Gap of a valence-bond solid of spin 3

An infinite chain repeats the sites A, B, C, of spins 3, 3, 3. H = Σhᵢ has P(4) + P(5) + P(6) on AB, P(4) + P(5) + P(6) on BC and 2P(4) + 2P(5) + 2P(6) on CA, where P(J) projects two neighbours on total spin J. Bound the bulk gap Δ.

All bounds are rounded outwards (lower ones down, upper ones up). The percentage width comes from the printed bounds, as does the percentage after “at least”, which is rounded down.

The ground state Ω has n = 3, 3, 3 spin-½ singlets on AB, BC, CA, which caps J at 3, 3, 3, and is unique by the AKLT argument. With x = Sᵢ·Sᵢ₊₁:
AB, BC: J = 0, 1, 2, 3, 4, 5, 6 has x = −12, −11, −9, −6, −2, 3, 9, so h = (x + 12)(x + 11)(x + 9)(x + 6)(2x² − 26x + 75)/340200
CA: J = 0, 1, 2, 3, 4, 5, 6 has x = −12, −11, −9, −6, −2, 3, 9, so h = (x + 12)(x + 11)(x + 9)(x + 6)(2x² − 26x + 75)/170100

Upper bounds. The single mode ΣuᵢSᵢᶻΩ is orthogonal to Ω. Sᵢᶻ raises a bond's total spin J by at most 1, so the bond costs K|uᵢ − uᵢ₊₁|², with K the product of the top J's probability, the mean squared matrix element and the first penalty. Correlations are ⟨SᵢᶻSⱼᶻ⟩ = (Sᵢ+1)(Sⱼ+1)/3 times −n/(n+2) for each bond between.
bond | J: probability | squared element | K | −n/(n+2)
AB | 0: 1/7, 1: 12/35, 2: 12/35, 3: 6/35 | 3 → 4: 11/7 | 66/245 | −3/5
BC | 0: 1/7, 1: 12/35, 2: 12/35, 3: 6/35 | 3 → 4: 11/7 | 66/245 | −3/5
CA | 0: 1/7, 1: 12/35, 2: 12/35, 3: 6/35 | 3 → 4: 11/7 | 132/245 | −3/5
For uᵢ = (−1)ⁱ a cell has energy 1056/245 and squared norm 60, so Δ ≤ 88/1225. Multiplying uᵢ by 1, 3, 1 on A, B, C changes these to 528/49 and 8220/49, so Δ ≤ 44/685. Optimizing a plane wave that alters Ω's matrix-product tensors on 1, 2 sites (36, 228 parameters, 0.1 s) gives Δ ≤ 0.06421, 0.0400 at a phase per cell of π. On 1 site, waves with Sᶻ = 0, 1, 2 give 0.06421, 0.06421, 0.182.

On three sites the penalized spins of the two bonds overlap by 6j symbols. The lowest sectors of h₁ + h₂ with several states in which both bonds can be penalized:
sites | total spin | bond spins | overlaps | least nonzero level
ABC | 2 | 4,5 × 4,5 | [[1/2,1/7], [1/7,1/42]] | (588E² − 868E + 275)(588E² − 1484E + 891) = 0, E = (31 − 2√34)/42
ABC | 3 | 4,5,6 × 4,5,6 | [[97/154,17√11/154,3√13/154], [17√11/154,3/28,√143/924], [3√13/154,√143/924,1/924]] | (24696E³ − 55860E² + 35882E − 4719)(24696E³ − 92316E² + 108794E − 41173) = 0, E = 0.1760
ABC | 4 | 4,5,6 × 4,5,6 | [[9/22,13√429/462,√195/66], [13√429/462,23/84,√55/132], [√195/66,√55/132,1/132]] | (3528E³ − 8148E² + 4758E − 143)(3528E³ − 13020E² + 14502E − 5005) = 0, E = 0.03176
ABC | 5 | 4,5,6 × 4,5,6 | [[−23/154,2√11/11,3√10/22], [2√11/11,1/2,√110/66], [3√10/22,√110/66,1/33]] | (E − 2)(252E² − 348E + 91)(252E² − 660E + 403) = 0, E = (29 − 2√51)/42
BCA | 2 | 4,5 × 4,5 | [[1/2,1/7], [1/7,1/42]] | 0.5877
BCA | 3 | 4,5,6 × 4,5,6 | [[97/154,17√11/154,3√13/154], [17√11/154,3/28,√143/924], [3√13/154,√143/924,1/924]] | 0.2319
BCA | 4 | 4,5,6 × 4,5,6 | [[9/22,13√429/462,√195/66], [13√429/462,23/84,√55/132], [√195/66,√55/132,1/132]] | 0.04227
BCA | 5 | 4,5,6 × 4,5,6 | [[−23/154,2√11/11,3√10/22], [2√11/11,1/2,√110/66], [3√10/22,√110/66,1/33]] | (E − 3)(15876E⁴ − 95256E³ + 192960E² − 150228E + 36673) = 0, E = 0.4541
CAB has the same least levels as BCA.
Over all sectors, listed or not, the nonzero levels are at least 0.0317 on ABC; 0.0422 on BCA and CAB. As H² ≥ Σ(hᵢ + hᵢ₊₁)² − Σhᵢ², and h² is at most its largest weight times h, H² ≥ γH holds with γ, set by CA, equal to 0.0422 + 0.0422 − 2, which is not positive.

Lower bounds. Let εₘ be the least nonzero level of m consecutive terms with open ends. Terms more than 1 apart commute, so their products are ≥ 0, and ‖h‖ ≤ 2. Squaring the block and adding its translates, as Knabe did, then gives Δ ≥ (mεₘ − 2)/(m − 1), which no length below makes positive. More flexibly, a semidefinite program makes Σᵢⱼhᵢhⱼ/(m − |i − j|) − γΣhᵢ/m + Y⊗1 − 1⊗Y ≥ 0 on the block, where Y acts on the excited states of m − 1 terms, within each total spin. Over all translates Y cancels and only distant products are missing, so H² ≥ γH and Δ ≥ γ.
m | largest matrix | εₘ ≥ | its total spin and sites | unknowns in Y | γ | seconds
2 | 7 | 0.0317 | 4, ABC | 9 | fails (≈ −1.2) | 0.09
3 | 33 | 0.0335 | 1, ABCA | 270 | fails (≈ −0.15) | 0.6
4 | 189 | 0.0378 | 4, CABCA | 8679 | 0.0114 | 119

What mattered at m = 4. Each version of that inequality is limited by a worst block state (uncertified), whose products at distance 0, 1, … add up to about the best γ, in units of its energy. With Y = 0 it has 13, 37, 37, 13% of its energy on successive terms, whereas Y forces equal shares, on average over where the block starts.
version | % of its energy in the leading parts of h | products by distance | γ
Y = 0 | AB(4): 26, BC(4): 26, CA(4): 17, AB(5): 11, the rest: 20 | 1.250, −1.735, 0.198, 0.004 | none
no products beyond distance 1 | AB(4): 21, BC(4): 21, CA(4): 18, AB(5): 13, the rest: 27 | 1.301, −1.710 | none
full | AB(4): 29, BC(4): 29, CA(4): 17, AB(5): 9, the rest: 16 | 1.2255, −1.4403, 0.2185, 0.0077 | 0.0114

So 0.0114 ≤ Δ ≤ 0.0400, a width of 72% of the upper bound. The bound from the best explicit u above is too high by at least 60%.